Closing an energy window from both sides: two C–O π bonds and two lone pairs of Ni(CO)H₃⁻ with its Ni–C bond stretched to 2.80 Å

Ni(CO)H₃⁻, tetrahedral at the metal, with its Ni–C bond stretched from 1.76 to 2.80 Å. Its heavy atoms lie along y. Bond lengths in Å: C–O 1.15. We keep 8 electrons in 6 localized RHF/def2-SVP orbitals, and freeze the other 38. Filled in the mean field: 1 = sp(O), 2 = πz(C–O), 3 = πx(C–O), 4 = sp(C). Empty: 5 = πz*(C–O), 6 = πx*(C–O).

H = Σ h_pq E_pq + ½ Σ (pq|rs)(E_pq E_rs − δ_qr E_ps), where E_pq = a_p†a_q + b_p†b_q, and a and b annihilate up and down electrons. Our bounds are for this finite model, defined by these rounded integrals, with h_pq = h_qp, (pq|rs) = (qp|rs) = (rs|pq) and all others zero. All energies are in millihartree.
h11 = −4613, h22 = −4256, h33 = −4254, h44 = −3106, h55 = −3367, h66 = −3382, h14 = 28, h25 = 464, h36 = 465
(11|11) = 892, (11|22) = 632, (11|33) = 631, (11|44) = 278, (11|55) = 450, (11|66) = 453, (22|22) = 651, (22|33) = 594, (22|44) = 366, (22|55) = 515, (22|66) = 484, (33|33) = 650, (33|44) = 367, (33|55) = 482, (33|66) = 517, (44|44) = 640, (44|55) = 516, (44|66) = 518, (55|55) = 568, (55|66) = 522, (66|66) = 572
(12|12) = 67, (13|13) = 67, (14|14) = 1, (15|15) = 37, (16|16) = 37, (23|23) = 28, (24|24) = 16, (25|25) = 132, (26|26) = 13, (34|34) = 16, (35|35) = 13, (36|36) = 133, (45|45) = 78, (46|46) = 79, (56|56) = 24
(11|14) = 8, (11|25) = −188, (11|36) = −188, (22|14) = −2, (22|25) = −115, (22|36) = −99, (33|14) = −2, (33|25) = −98, (33|36) = −115, (44|14) = −5, (44|25) = 100, (44|36) = 101, (55|14) = −7, (55|25) = 28, (55|36) = 19, (66|14) = −7, (66|25) = 18, (66|36) = 27
(12|15) = −47, (12|24) = −1, (12|45) = 4, (13|16) = −47, (13|34) = −1, (13|46) = 4, (14|25) = −5, (14|36) = −5, (15|24) = −4, (15|45) = −13, (16|34) = −4, (16|46) = −13, (23|26) = −9, (23|35) = −8, (23|56) = 16, (24|45) = 34, (25|36) = 107, (26|35) = 13, (26|56) = 5, (34|46) = 34, (35|56) = 5

We want a narrow window on the energy E of the lowest singlet. Is the lower bound or the trial state more at fault? The variational 2-RDM (two-electron reduced density matrix) lower bound, or bootstrap, is a semidefinite program. Its unknowns are the one- and two-body moments (expectation values), and it minimizes ⟨H⟩ under conditions that the true state meets. The moments that it finds, the minimizer, need not be those of any state. They can be taken real, and averaged over spin rotations and the changes of orbitals' signs that leave H unchanged. We start with the sum rules ⟨N⟩ = 8, ⟨E_pq N⟩ = 8⟨E_pq⟩ and ⟨S²⟩ = 0, and with ⟨O†O⟩ ≥ 0 for every O that removes two electrons (the P condition), adds two (Q) or moves one (G). At each step we try further conditions, going on to larger ones, up to a limit, if none gains much. We shortlist them by their results, and from that list keep the cheapest that gains at least two thirds as much as the best. We then try some larger trial states, and take the smallest that would gain more than that condition did. As if full CI were out of reach, we allow at most 89 coefficients.

For orbital 1, say, α1 = a1†a1, β1 = b1†b1, α1′ = 1 − α1, n1 = E11, m1 = 2 − n1, S1 is its spin, and z1, s1 and d1 project on zero, single and double occupation. A configuration lists the number of electrons in each orbital. The upper bound comes from a cheap configuration-interaction (CI) trial state, here CI in the configurations 222200, 211211, 220202 and 202220, at −18593.401. Its main configurations, with their weights rounded down, are 222200 96.7%, 211211 1.4%, 220202 0.91%, 202220 0.89%. We start from the minimizer's likeliest configuration, and add others, now and later, in order of their gains in perturbation theory. Numbers are computed in floating point unless they are called proved. Proved bounds are rounded outwards. Unproved energies and gains can be off by 1 in their last digit, as we round them so that they add up. Working uses the printed numbers, an expectation value given without working uses the unrounded moments, and a 0 may be a small number rounded.

Step 1. P, Q and G give −18619.179, which leaves a gap of 25.778. We show a few of the moments, rounded, in units of 10⁻⁴. We mostly pick ones that differ a lot from the trial state's, or that a test below depends on.
moment | meaning | trial state | minimizer
m4 | holes in sp(C) | 0 | 336
n5 | electrons in πz*(C–O) | 326 | 689
n6 | electrons in πx*(C–O) | 330 | 686
z4 | sp(C) empty | 0 | 161
S3·S4 | spin correlation of πx(C–O) and sp(C) | 0 | −20
E54² | a pair from sp(C) to πz*(C–O) | 0 | −1730
E64² | a pair from sp(C) to πx*(C–O) | 0 | −1775
Against the trial state, the minimizer changes the terms of H that move no electrons by +34.63. Among the others, it saves most on moving a pair from sp(C) to πx*(C–O) (−14.03), then a pair from sp(C) to πz*(C–O) (−13.49), then an electron from πz(C–O) to πz*(C–O) (−9.02).
With K = n5 + n6 electrons excited, ⟨K(K − 1)⟩/⟨K⟩ would be 1 for double excitations alone. It is 1.00 in the trial state and 1.36 in the minimizer, whose excitations come in larger bunches.

Erdahl's T1 condition is ⟨O†O + OO†⟩ ≥ 0 for any sum O of products of three annihilators. The three-body terms cancel. T2 is like T1, but for products of a creator followed by two annihilators. The negative eigenvalues of the whole T1 matrix, over spin orbitals, add up to −251 in those units, with most weight on products of the orbitals 456 (27%), 356 (10%), 256 (10%) and 366 (5%). Those of T2 add up to −2997, led by 2†46 (4%), 3†45 (4%), 6†56 (4%) and 5†56 (4%).

To find the numbered tests, we scan thousands of simple inequalities at the minimizer, and pick a few that it breaks, favouring short ones with a large estimated gain.

(1) The spin of sp(C) can't pair fully with sp(O), πz(C–O) and πx(C–O) at once. They have spin j ≤ 3/2, and its product with a spin ½ is at least −(j + 1)/2. So S4·(S1 + S2 + S3) ≥ −(5/4) s4.
⟨(5/4) s4 + S1·S4 + S2·S4 + S3·S4⟩ = (5/4)(15) + (−4) + (−20) + (−20) = −25.25, which is impossible. The trial state gives 0.

(2) W = S3·S4 − S4·S5 vanishes unless sp(C) has an unpaired electron. If only orbital 3 has one too, W ≥ −¾, and if only 5 has, W ≥ −¼. If both have, W is 0 in the quartet and ±½√3 in the doublets. So, rounding down, W ≥ −⅞ s4.
⟨⅞ s4 + S3·S4 − S4·S5⟩ = ⅞(15) + (−20) − 16 ≈ −22.9, which is impossible. The trial state gives 0.

Braces limit O to some orbitals. Three sets in braces give the orbitals for each of O's three factors. We can ask that a few orbitals have a positive reduced density matrix, with only the electron numbers and spins that the other orbitals can complete. Its higher moments are new unknowns, shared with any other condition on those orbitals.
A condition's cost is its number of Lagrange multipliers: one for an equation or inequality, and r(r + 1)/2 for each spin block with r rows, which makes 2034 for P, Q and G. Its least eigenvalue is that of its matrix at the current minimizer, in the moments' units, with a row for each distinct product of operators. Its gain is the rise in the bound when we add it and solve again. A density matrix has a row for each allowed state. Higher moments are chosen to make the least eigenvalue as large as possible, even where kept conditions share them.
To search for good orbitals for a type of condition, we estimate the gains of many choices, solve with up to three of the most promising, and list the best. Other candidates may just take the orbitals of a numbered test. In all we solve with 14 conditions, and list 7.
condition | cost | least eigenvalue | gain
(2) alone | 1 | – | 0.168
(1) alone | 1 | – | 0.352
density matrix of {4,5,6} | 91 | −3.9 | 1.023
(2) for every choice of orbitals | 120 | – | 0.313
T1 on {3,4,5,6} | 220 | −8.9 | 0.035
T2 on {5,6}†{2,3}{2,5,6} | 308 | −49 | 0.525
T1 on {2,3,6}{4,5,6}{4,5,6} | 328 | −20 | 0.530
We keep the density matrix of {4,5,6}, and the gap falls to 24.755.

We can also lower the upper bound. The trial state has 5 coefficients, one for each spin-adapted configuration, and we try some with more.
trial state | coefficients | fall in energy
the same CI with 222002, 222020, 212210, 210212, 201221, 221201, 200222 and 022220 added | 13 | 19.708
CI with no singly occupied orbital (DOCI) | 15 | −4.702
CI with at most two singly occupied orbitals | 75 | −1.983
CISDT (up to three electrons moved from 222200) | 85 | 21.629
We move to the same CI with 222002, 222020, 212210, 210212, 201221, 221201, 200222 and 022220 added, at −18613.109, and the gap falls to 5.047.

Step 2.
moment | meaning | trial state | minimizer
d6 | πx*(C–O) doubly occupied | 174 | 205
m4 | holes in sp(C) | 237 | 336
S5·S6 | spin correlation of πz*(C–O) and πx*(C–O) | −36 | −81
E52² | a pair from πz(C–O) to πz*(C–O) | −1983 | −2118
E52E63 | electrons from πz(C–O) to πz*(C–O) and from πx(C–O) to πx*(C–O) | −2650 | −2781

The negative eigenvalues of T1 add up to −182, led by 366 (23%), 255 (21%), 466 (12%) and 455 (12%). Those of T2 add up to −1273, led by 6†25 (5%), 5†36 (4%), 6†35 (4%) and 5†26 (4%).

(3) This tests the amplitude for moving two electrons from πx(C–O) and πz*(C–O) to πz(C–O) and πx*(C–O) with the T2 operators u = b6†a5a6, v = b3†a2a6 and w = b5†a3a6, writing (u,v) for ⟨u†v + vu†⟩.
(u,u) = ⟨α5α6β6′ + α5′α6′β6⟩ = ⟨β6 + α5α6 − α5β6 − α6β6⟩ = 336 + 67 − 122 − 205 = 76
(v,v) = ⟨α2β3′α6 + α2′β3α6′⟩ = ⟨α2′ − α2′β3′ − α2′α6 + β3′α6⟩ = 249 − 82 − 55 + 139 = 251
(w,w) = ⟨α3β5′α6 + α3′β5α6′⟩ = ⟨α6 + α3′β5 − α3′α6 − β5α6⟩ = 336 + 86 − 245 − 122 = 55
(u,v) = ⟨−a2†b6†b3a5⟩ = −144
(u,w) = ⟨−a5†b5†b6a3⟩ = 11
(v,w) = ⟨−a2†b5†b3a3⟩ = −2
For O = 7u + 4v − w, (O,O) = 49(76) + 16(251) + 55 + 56(−144) − 14(11) − 8(−2) = −407, which is impossible. The trial state gives 117. Mixing in 407/524 ≈ 78% of the trial state would repair it, so alone it can close at most that much of the gap.

Doublet or quartet limits O to that spin.
We solve with 12 conditions, and list 6.
condition | cost | least eigenvalue | gain
(3) alone | 1 | – | 0.019
T1 on {3,4,6} | 37 | −13 | 0.001
quartet T2 on {2,3,6}†{2,5,6}{3,5,6} | 171 | −8.4 | 0.266
quartet T2 on {2,3,5,6} | 300 | −22 | 0.478
T1 on {2,3,6}{4,5,6}{4,5,6} | 328 | −13 | 0.046
density matrix of {2,3,5,6} | 507 | −2.0 | 1.353
We keep the density matrix of {2,3,5,6}, and the gap falls to 3.694.

trial state | coefficients | fall in energy
the same CI with 212012 and 022202 added | 15 | 1.012
the same CI with 212012, 022202, 221021 and 202022 added | 17 | 1.746
CISD (up to two electrons moved from 222200) | 45 | −2.768
CISDT (up to three electrons moved from 222200) | 85 | 1.921
We move to the same CI with 212012, 022202, 221021 and 202022 added, at −18614.855, and the gap falls to 1.948.

Step 3.
moment | meaning | trial state | minimizer
m1 | holes in sp(O) | 10 | 34
z1 | sp(O) empty | 5 | 11
m1n5 | holes in sp(O) times electrons in πz*(C–O) | 10 | 43
E63 | an electron from πx(C–O) to πx*(C–O) | 263 | 273
E41m1 | an electron from sp(O) to sp(C), times holes in sp(O) | 0 | 15
Against the trial state, the minimizer changes the terms of H that move no electrons by +3.94. Among the others, it saves most on moving an electron from πx(C–O) to πx*(C–O) (−0.97), then an electron from πz(C–O) to πz*(C–O) (−0.89), then two electrons from sp(O) and sp(C) to πz*(C–O) (−0.82).

The negative eigenvalues of T1 add up to −6, led by 366 (40%), 255 (30%), 256 (8%) and 356 (8%). Those of T2 add up to −385, led by 4†45 (5%), 4†16 (5%), 4†46 (5%) and 4†44 (4%).

(4) This tests the amplitude for moving an electron from sp(O) to sp(C) with the T2 operators u = b1†a1a2, v = b1†a2a4 and w = b1†a1a5.
(u,u) = ⟨α1β1′α2 + α1′β1α2′⟩ = ⟨β1′ − α1′β1′ + α1′α2′ − β1′α2′⟩ = 17 − 11 + 2 − 2 = 6
(v,v) = ⟨β1′α2α4 + β1α2′α4′⟩ = ⟨β1′ − β1′α2′ − β1′α4′ + α2′α4′⟩ = 17 − 2 − 6 + 3 = 12
(w,w) = ⟨α1β1′α5 + α1′β1α5′⟩ = ⟨α1′ − α1′β1′ − α1′α5 + β1′α5⟩ = 17 − 11 − 11 + 10 = 5
(u,v) = ⟨−a4†a1β1′ + a4†a1α2′⟩ = −8 + (−2) = −10
(u,w) = ⟨−a5†a2α1′ + a5†a2β1′⟩ = −(−3) + (−3) = 0
(v,w) = ⟨a1†a5†a4a2⟩ = −4
For O = 3u + 2v + w, (O,O) = 9(6) + 4(12) + 5 + 12(−10) + 6(0) + 4(−4) = −29, which is impossible. The trial state gives 35.

We solve with 13 conditions, and list 9.
condition | cost | least eigenvalue | gain
T2 on {1}†{1,4}{2,5} | 46 | −2.0 | 0.019
quartet T2 on {2,3,5,6} | 300 | 0 | 0.000
density matrix of {1,3,4,6} | 507 | −0.44 | 0.260
density matrix of {1,2,4,5} | 507 | −0.43 | 0.259
T1 on {1,2,3,4,5} | 875 | 2.4 | 0.000
T2 on {1,4}†{1,4}{1,2,3,5,6} | 912 | −4.6 | 0.106
quartet T2 on {1,2,3,4}†{1,3,4,5,6}{2,3,4,5,6} | 1830 | −5.3 | 0.133
all of T1 | 2695 | −1.7 | 0.031
quartet T2 | 4095 | −6.7 | 0.339
The last addition has cut the gain of quartet T2 on {2,3,5,6} from 0.478 to 0.000. We keep the density matrix of {1,3,4,6}, and the gap falls to 1.688.

trial state | coefficients | fall in energy
the same CI with 220022 and 122120 added | 19 | 0.480
the same CI with 220022, 122120, 122102 and 202202 added | 21 | 0.766
the same CI with 220022, 122120, 122102, 202202, 220220, 021221, 012212 and 022022 added | 25 | 1.011
CISDT (up to three electrons moved from 222200) | 85 | 0.175
We move to the same CI with 220022 and 122120 added, at −18615.335, and the gap falls to 1.208.

Step 4.
moment | meaning | trial state | minimizer
m1 | holes in sp(O) | 12 | 29
z1 | sp(O) empty | 5 | 10
m1n6 | holes in sp(O) times electrons in πx*(C–O) | 10 | 36
E52 | an electron from πz(C–O) to πz*(C–O) | 377 | 380
E41E52 | electrons from sp(O) to sp(C) and from πz(C–O) to πz*(C–O) | 0 | −41

The negative eigenvalues of T1 add up to −12, led by 366 (29%), 455 (24%), 155 (17%) and 466 (9%). Those of T2 add up to −318, led by 4†15 (6%), 2†15 (6%), 1†24 (5%) and 4†45 (5%).

(5) This tests the amplitude for moving a pair from sp(O) to sp(C) with the T2 operators u = b1†a1a5, v = b1†a2a4 and w = b4†a1a2.
(u,u) = ⟨α1β1′α5 + α1′β1α5′⟩ = ⟨α1′ − α1′β1′ − α1′α5 + β1′α5⟩ = 14 − 10 − 8 + 8 = 4
(v,v) = ⟨β1′α2α4 + β1α2′α4′⟩ = ⟨β1′ − β1′α2′ − β1′α4′ + α2′α4′⟩ = 14 − 2 − 4 + 5 = 13
(w,w) = ⟨α1α2β4′ + α1′α2′β4⟩ = ⟨β4′ + α1′α2′ − α1′β4′ − α2′β4′⟩ = 153 + 2 − 4 − 5 = 146
(u,v) = ⟨a1†a5†a4a2⟩ = −5
(u,w) = ⟨−a5†b4†b1a2⟩ = 10
(v,w) = ⟨a4†b4†b1a1⟩ = 33
For O = 5u + 4v − w, (O,O) = 25(4) + 16(13) + 146 + 40(−5) − 10(10) − 8(33) = −110, which is impossible. The trial state gives 102.

We solve with 8 conditions, and list 5.
condition | cost | least eigenvalue | gain
density matrix of {1,2,4,5} | 507 | −0.51 | 0.411
T1 on {1,2,3,4,5} | 875 | 2.7 | 0.000
quartet T2 on {1,2,4,5}†{1,3,4,5,6}{2,3,4,5,6} | 1830 | −7.2 | 0.110
T2 on {1,2,4,5} | 2380 | −7.2 | 0.110
quartet T2 | 4095 | −7.2 | 0.220
The last addition has raised the gain of the density matrix of {1,2,4,5} from 0.259 to 0.411. We keep the density matrix of {1,2,4,5}, and the gap falls to 0.797.

trial state | coefficients | fall in energy
the same CI with 122102 and 220220 added | 21 | 0.286
the same CI with 122102, 220220, 202202 and 021221 added | 23 | 0.435
the same CI with 122102, 220220, 202202, 021221, 012212, 022022, 120122 and 002222 added | 27 | 0.536
We move to the same CI with 122102, 220220, 202202 and 021221 added, at −18615.770, and the gap falls to 0.362.

We stop here, at our limit of four steps.

T2′ extends T2 by letting each of its two squares add its own single annihilators, on any of the same orbitals, to O.
These four additions cost 1612. Leaving out each addition in turn would lose 0.145, 1.607, 0.412 and 0.411. For comparison, with the last trial state, P, Q and G would leave 1.976 with all of T1 at a cost of 2695, or 0.261 with all of T2′ at a cost of 30201.

For the conditions that we kept, the Lagrange multipliers write H as a constant plus terms with nonnegative expectation values (a sum-of-squares certificate, too long to print). Rounding them and the trial state, checking in exact arithmetic and rounding the result outwards proves −18616.133 ≤ E ≤ −18615.769.
Evaluating the certificate in the trial state shows where the remaining gap is, rounded so as to add up: 0.017 in P, 0.065 in Q, 0.016 in the density matrix of {4,5,6}, 0.087 in the density matrix of {2,3,5,6}, 0.088 in the density matrix of {1,3,4,6} and 0.089 in the density matrix of {1,2,4,5}. The other condition has under 0.001. Full CI, which is affordable here, gives −18615.879, so 0.109 of the gap is the trial state's own error.